A quadrilateral in the magnetic field B = 1.5

The vertices are (0, 0), (5, 0), (7, 3) and (5, 4). Bound the lowest eigenvalue λ₁ of the continuum (−i∇ − A)², with curl A = B and hard walls.

Bounds, including that on |A|, are rounded outwards (lower ones down, upper ones up). Percentages come from the printed bounds.

The flux is 1.5×14/2π = 3.34 quanta. Take A = B(0.2x − 0.6y + 0.1, 0.4x − 0.2y − 1.3).

corner | A/B | squared
(0, 0) | (0.1, −1.3) | 1.7
(5, 0) | (1.1, 0.7) | 1.7
(7, 3) | (−0.3, 0.9) | 0.9
(5, 4) | (−1.3, −0.1) | 1.7

So |A| ≤ 1.31B, and by the triangle inequality no √λₙ moves faster than 1.31 per unit of B. If the bound so carried for level n exceeds Ritz value n − 1, Lehmann–Goerisch restores tight lower bounds below n. Each step thus spends at least one level. At B = 0, where Lehmann–Goerisch starts the chain from Liu's bound on a higher level, 1.7620 ≤ λ₁ ≤ 1.7621. Each row carries one bound to the next field, checks it against the Ritz value below it, and encloses λ₁ there.

at the old B | new B | carried bound | Ritz | λ₁
λ₂₁ ≥ 24.55 | 0.11 | (√24.55 − 0.1441)² ≥ 23.14 | λ₂₀ ≤ 22.72 | 1.764 to 1.765
λ₁₉ ≥ 22.29 | 0.2 | (√22.29 − 0.1179)² ≥ 21.19 | λ₁₈ ≤ 20.80 | 1.769 to 1.770
λ₁₈ ≥ 20.62 | 0.24 | (√20.62 − 0.0524)² ≥ 20.14 | λ₁₇ ≤ 19.76 | 1.772 to 1.773
λ₁₇ ≥ 19.59 | 0.29 | (√19.59 − 0.0655)² ≥ 19.01 | λ₁₆ ≤ 18.83 | 1.777 to 1.778
λ₁₅ ≥ 18.48 | 0.43 | (√18.48 − 0.1834)² ≥ 16.93 | λ₁₄ ≤ 16.77 | 1.795 to 1.796
λ₁₄ ≥ 16.65 | 0.51 | (√16.65 − 0.1048)² ≥ 15.80 | λ₁₃ ≤ 15.74 | 1.808 to 1.809
λ₁₃ ≥ 15.57 | 0.57 | (√15.57 − 0.0786)² ≥ 14.95 | λ₁₂ ≤ 14.78 | 1.819 to 1.820
λ₁₂ ≥ 14.69 | 0.65 | (√14.69 − 0.1048)² ≥ 13.89 | λ₁₁ ≤ 13.80 | 1.837 to 1.838
λ₁₁ ≥ 13.73 | 0.78 | (√13.73 − 0.1703)² ≥ 12.49 | λ₁₀ ≤ 12.43 | 1.869 to 1.870
λ₁₀ ≥ 12.32 | 0.87 | (√12.32 − 0.1179)² ≥ 11.50 | λ₉ ≤ 11.41 | 1.896 to 1.897
λ₉ ≥ 11.35 | 0.91 | (√11.35 − 0.0524)² ≥ 10.99 | λ₈ ≤ 10.88 | 1.908 to 1.909
λ₈ ≥ 10.84 | 1.14 | (√10.84 − 0.3013)² ≥ 8.946 | λ₇ ≤ 8.867 | 1.990 to 1.991
λ₇ ≥ 8.853 | 1.2 | (√8.853 − 0.0786)² ≥ 8.391 | λ₆ ≤ 8.353 | 2.014 to 2.015
λ₆ ≥ 8.318 | 1.39 | (√8.318 − 0.2489)² ≥ 6.944 | λ₅ ≤ 6.902 | 2.097 to 2.098
λ₅ ≥ 6.891 | 1.5 | (√6.891 − 0.1441)² ≥ 6.155 | λ₄ ≤ 6.075 | 2.15130 to 2.15133

After 15 steps with 531 quintic functions (3.2 s), 2.15130 ≤ λ₁ ≤ 2.15133, a width of 0.0077% of the magnetic shift, which is about 2.15133 − 1.7620 = 0.38933. Also 3.154 ≤ λ₂ ≤ 3.155 and 4.478 ≤ λ₃ ≤ 4.480. The Landau bound λ₁ ≥ B reaches 70% of λ₁, and the diamagnetic bound, which is the field-free 1.7620, reaches 82%. Uncertified, the field-free state has the position covariance C ≈ [0.532, 0.205; 0.205, 0.406], so its shift B² det C/tr C ≈ 0.417 in the best linear gauge is 1.07 times the true one.